Temple's bound with a proved gap for a 12-site piece of the triangular lattice in the Hubbard model

The sites, with one orbital each, lie on a triangular grid:

 1   2   3   4   5
       6   7   8   9
    10  11  12

The 21 nearest-neighbour bonds are 1–2–3–4–5, 6–7–8–9, 10–11–12, 2–6, 3–6, 3–7, 4–7, 4–8, 5–8, 5–9, 6–10, 6–11, 7–11, 7–12 and 8–12. The Hamiltonian is H = −t Σ hᵢⱼ + U Σ nᵢ↑nᵢ↓, where hᵢⱼ = Σσ (c†ᵢσ cⱼσ + h.c.) hops along a bond. Here t = −1 and U = 1, so energies are in units of |t|.

With six electrons and total spin 1, this finite lattice model has 23,166 multiplets, with energies E₀ ≤ E₁ ≤ …. We bound E₀ from both sides, using only products of the Hamiltonian with vectors.

Bounds are rounded outwards: lower ones (including Temple's ρ) down, and upper ones (the mean energies) up. Differences and percentages come from the printed numbers.

Temple's inequality says that a state with mean energy m and variance σ² gives E₀ ≥ m − σ²/(ρ − m), provided that m < ρ ≤ E₁. It follows from ⟨(H − E₀)(H − ρ)⟩ ≥ 0. A Ritz value for E₁ is an upper bound, so it can't serve as ρ. But the repulsion is positive, so no level Eⱼ falls as U grows, and at U = 0 all are known. The one-electron levels are −2.1443, −2.1074, −1.7021, −1.2804, −1 (twice), −0.2834, 0.5428, 0.8208, 1.5887, 2.4764 and 4.0889. Listing their occupations from the lowest up, the free triplets begin:

level | occupations | energy
E₀ | 2211 | −11.4859
E₁–E₂ | 22101, 221001 | −11.2055
E₃ | 2121 | −11.0806
E₄ | 1221 | −11.0437
E₅–E₆ | 21201, 212001 | −10.8002
E₇–E₈ | 22011, 220101 | −10.7838
E₉–E₁₀ | 12201, 122001 | −10.7633
E₁₁ | 2112 | −10.6589
E₁₂ | 1212 | −10.6220
E₁₃ | 220011 | −10.5034

The free E₁ gives ρ = −11.206, but at U = 1 the best trial state has m = −10.810966, which is above it. So start from E₁₃ ≥ −10.504 and raise U in steps, with the start and the steps planned from the numerical low spectrum up to the final U. Eⱼ ≥ x means that at most j levels lie below x, so finding i of them in a window under x leaves at most j − i below the window, there and at all larger U. Residuals verify each value to 10⁻⁴ (1.0 s in all, without the planning).

U | known | eigenvalues found below that | conclusion
0.1 | E₁₃ ≥ −10.504 | −10.5393, −10.5791 | E₁₁ ≥ −10.580
0.25 | E₁₁ ≥ −10.580 | −10.5849, −10.5874, −10.5958, −10.5998, −10.6151, −10.6293 | E₅ ≥ −10.630
0.6 | E₅ ≥ −10.630 | −10.6414, −10.6941 | E₃ ≥ −10.695
0.75 | E₃ ≥ −10.695 | −10.7024, −10.7276 | E₁ ≥ −10.728

So ρ = −10.728 is valid at U = 1, whereas such a chain from E₅ or E₁₁ is estimated to end near −10.90 or −10.81. The trial states are Lanczos vectors grown from the free ground triplet, which has Σ⟨nᵢ↑nᵢ↓⟩ = 0.0027 + 0.0418 + 0.0921 + 0.0937 + 0.0128 + 0.1617 + 0.1677 + 0.1075 + 0.0161 + 0.0138 + 0.0464 + 0.0436 = 0.7999, and so m ≈ −11.4859 + 1×0.7999. The tridiagonal matrix begins with −10.69, −4.91, −3.36, −2.70, 0.37 on its diagonal and 0.66, 3.28, 3.83, 4.31 beside it. Lehmann's bound is Temple's for the vector of the same Krylov space that makes it highest. Widths are shares of the 0.126 that m gains in all.

Lanczos steps | m ≥ E₀ | σ² | ρ − m | Temple | width | Lehmann | width
0 | −10.685 | 0.435 | −0.043 | no bound | – | no bound | –
1 | −10.760 | 0.135 | 0.032 | −15.0 | 3365% | −14.3 | 2810%
2 | −10.784 | 0.0618 | 0.056 | −11.89 | 878% | −11.52 | 584%
3 | −10.79529 | 0.0373 | 0.06729 | −11.35 | 440% | −11.10 | 242%
4 | −10.800 | 0.0243 | 0.072 | −11.14 | 270% | −10.96 | 127%
6 | −10.8053 | 0.00954 | 0.0773 | −10.93 | 99% | −10.853 | 38%
8 | −10.807 | 0.00468 | 0.079 | −10.867 | 48% | −10.826 | 15%
10 | −10.8088 | 0.00378 | 0.0808 | −10.856 | 37% | −10.8182 | 7.5%
12 | −10.8098 | 0.00293 | 0.0818 | −10.846 | 29% | −10.8156 | 4.6%
15 | −10.8106 | 0.000834 | 0.0826 | −10.821 | 8.3% | −10.8130 | 1.9%
20 | −10.81093 | 0.000089 | 0.08293 | −10.8121 | 0.93% | −10.81129 | 0.29%
25 | −10.810966 | 0.000015 | 0.082966 | −10.81115 | 0.15% | −10.811014 | 0.038%

Taking E₀ ≈ −10.810966, after six steps the upper bound is off by 0.0057 and Temple's by 0.12. The inequality allows the admixed states to sit at ρ, 0.0830 above E₀, while their typical excitation energy σ²/(m − E₀) is 0.00954/0.0057 ≈ 1.7. The numerical E₁ ≈ −10.595 in place of ρ would narrow Temple's last bracket by a factor of 2.60. Temple's last bound is −10.81115, and Lehmann's best gives −10.811014 ≤ E₀ ≤ −10.810966. This triplet is nondegenerate, with the next at least 0.082966 higher.